The order of the low levels of two electrons on charges 5/2 and 1 at R = 0.6 bohr

Two electrons move in the continuum around fixed point charges: X(1) and X(2) are a distance R apart, where R = 0.6. In atomic units Ĥ = h₁ + h₂ + 1/r₁₂, with h = −∇²/2 − (5/2)/r_X(1) − 1/r_X(2). Energies omit the Coulomb energy among the centres, (5/2)/0.6 ≈ 4.167. The point group is C∞v, of whose rotations about the z axis only multiples of 45° are used to sort the states. Levels are numbered 1¹Σ⁺, 2¹Σ⁺, … in each sector. How much of their order can be proved?

Bounds are rounded outwards (lower ones down, upper ones up). Gaps come from the printed numbers.

The states of h below −0.32 are counted by the eigenvalues above 1 of its Birman–Schwinger kernel. Expanding that in 1300 Sturmians, with a bound on the rest, shows that eigenvalue number 31 is at most 0.894, so there are only 30: 10×σ + 6×π + 3×δ + φ. Gaussian orbitals |i⟩ approximate those, and 5×σ + 3×π + δ more allow for correlation. Bounds on their residuals prove h ≥ Σ eᵢ|i⟩⟨i| − 0.32(1 − P), where P projects on all 43. These are the main ones used below, with their radius about the centre of charge, their mean inverse distance from each kind of centre (which shows where they sit) and their e:

orbital | √⟨r²⟩ | ⟨1/r_X(1)⟩ | ⟨1/r_X(2)⟩ | e
1σ | 0.628 | 2.62 | 1.74 | −4.715
2σ | 1.43 | 0.99 | 1.13 | −1.689
1π | 1.65 | 0.81 | 0.77 | −1.461
3σ | 2.11 | 0.75 | 0.62 | −1.334
4σ | 3.6 | 0.42 | 0.45 | −0.723

Without repulsion a configuration has its bare energy, the sum of its e. A state with an electron outside P is only known to lie above −4.715 − 0.32 = −5.035, a ceiling on every bound from these orbitals. Bazley's projection restores part of the repulsion: by Cauchy–Schwarz, 1/r₁₂ is at least the operator that is (Q r₁₂ Q)⁻¹ on a set Q of configurations and 0 elsewhere, so that replacement lowers every level. Here Q holds all 1849 products, and the true Ĥ in the same space gives upper bounds (36 s). Each gap is relative to the level's distance below the one-electron ion at −4.714.

level | leading configuration (uncertified) | its bare energy | lower | upper | gap
1¹Σ⁺ | (1σ)² 97% | −4.715 − 4.715 = −9.430 | −7.940 | −7.859 | 2.6%
1³Σ⁺ | 1σ 2σ 93% | −4.715 − 1.689 = −6.404 | −5.685 | −5.676 | 0.94%
2¹Σ⁺ | 1σ 2σ 83% | −4.715 − 1.689 = −6.404 | −5.567 | −5.542 | 3.0%
1³Π | 1σ 1π 92% | −4.715 − 1.461 = −6.176 | −5.527 | −5.520 | 0.87%
2³Σ⁺ | 1σ 3σ 92% | −4.715 − 1.334 = −6.049 | −5.519 | −5.513 | 0.75%
1¹Π | 1σ 1π 85% | −4.715 − 1.461 = −6.176 | −5.470 | −5.456 | 1.9%
3¹Σ⁺ | 1σ 3σ 85% | −4.715 − 1.334 = −6.049 | −5.456 | −5.439 | 2.3%
3³Σ⁺ | 1σ 4σ 76% | −4.715 − 0.723 = −5.438 | −5.112 | −5.104 | 2.1%

The same calculation puts every other level at −5.085 or above, so exactly 3·1 + 1·2 + 3·3 + 1·6 = 20 states lie lower, counting each level's spin and spatial degeneracy. The proved order is 1¹Σ⁺ < 1³Σ⁺ < 2¹Σ⁺ < 1³Π < 2³Σ⁺ < {1¹Π, 3¹Σ⁺} < 3³Σ⁺, with overlapping enclosures in braces. Repulsion puts 2³Σ⁺ below 1¹Π, although 1σ 3σ starts 0.127 above 1σ 1π.

Separate Temple–Lehmann bounds with correlated Gaussians narrow 1¹Σ⁺ to [−7.86525537, −7.86525220], 1³Σ⁺ to [−5.678119, −5.677689], 2¹Σ⁺ to [−5.54614, −5.54587], 1³Π to [−5.521361, −5.521211] and 3¹Σ⁺ to [−5.44258, −5.44239]. That sharpens the order to 1¹Σ⁺ < 1³Σ⁺ < 2¹Σ⁺ < 1³Π < 2³Σ⁺ < 1¹Π < 3¹Σ⁺ < 3³Σ⁺.

Where one configuration makes up at least half of both a triplet and a singlet of the same symmetry, the best of these enclosures test Hund's rule. The means are those of the pure configuration in each spin:

configuration | levels | ⟨r₁₂⟩ | ⟨1/r₁₂⟩ | singlet − triplet | lower level
1σ 2σ | 1³Σ⁺, 2¹Σ⁺ | 1.52, 1.34 | 0.785, 1.03 | [0.131549, 0.132249] | triplet
1σ 1π | 1³Π, 1¹Π | 1.68, 1.55 | 0.715, 0.854 | [0.051211, 0.065361] | triplet
1σ 3σ | 2³Σ⁺, 3¹Σ⁺ | 2.05, 2.01 | 0.573, 0.700 | [0.07042, 0.07661] | triplet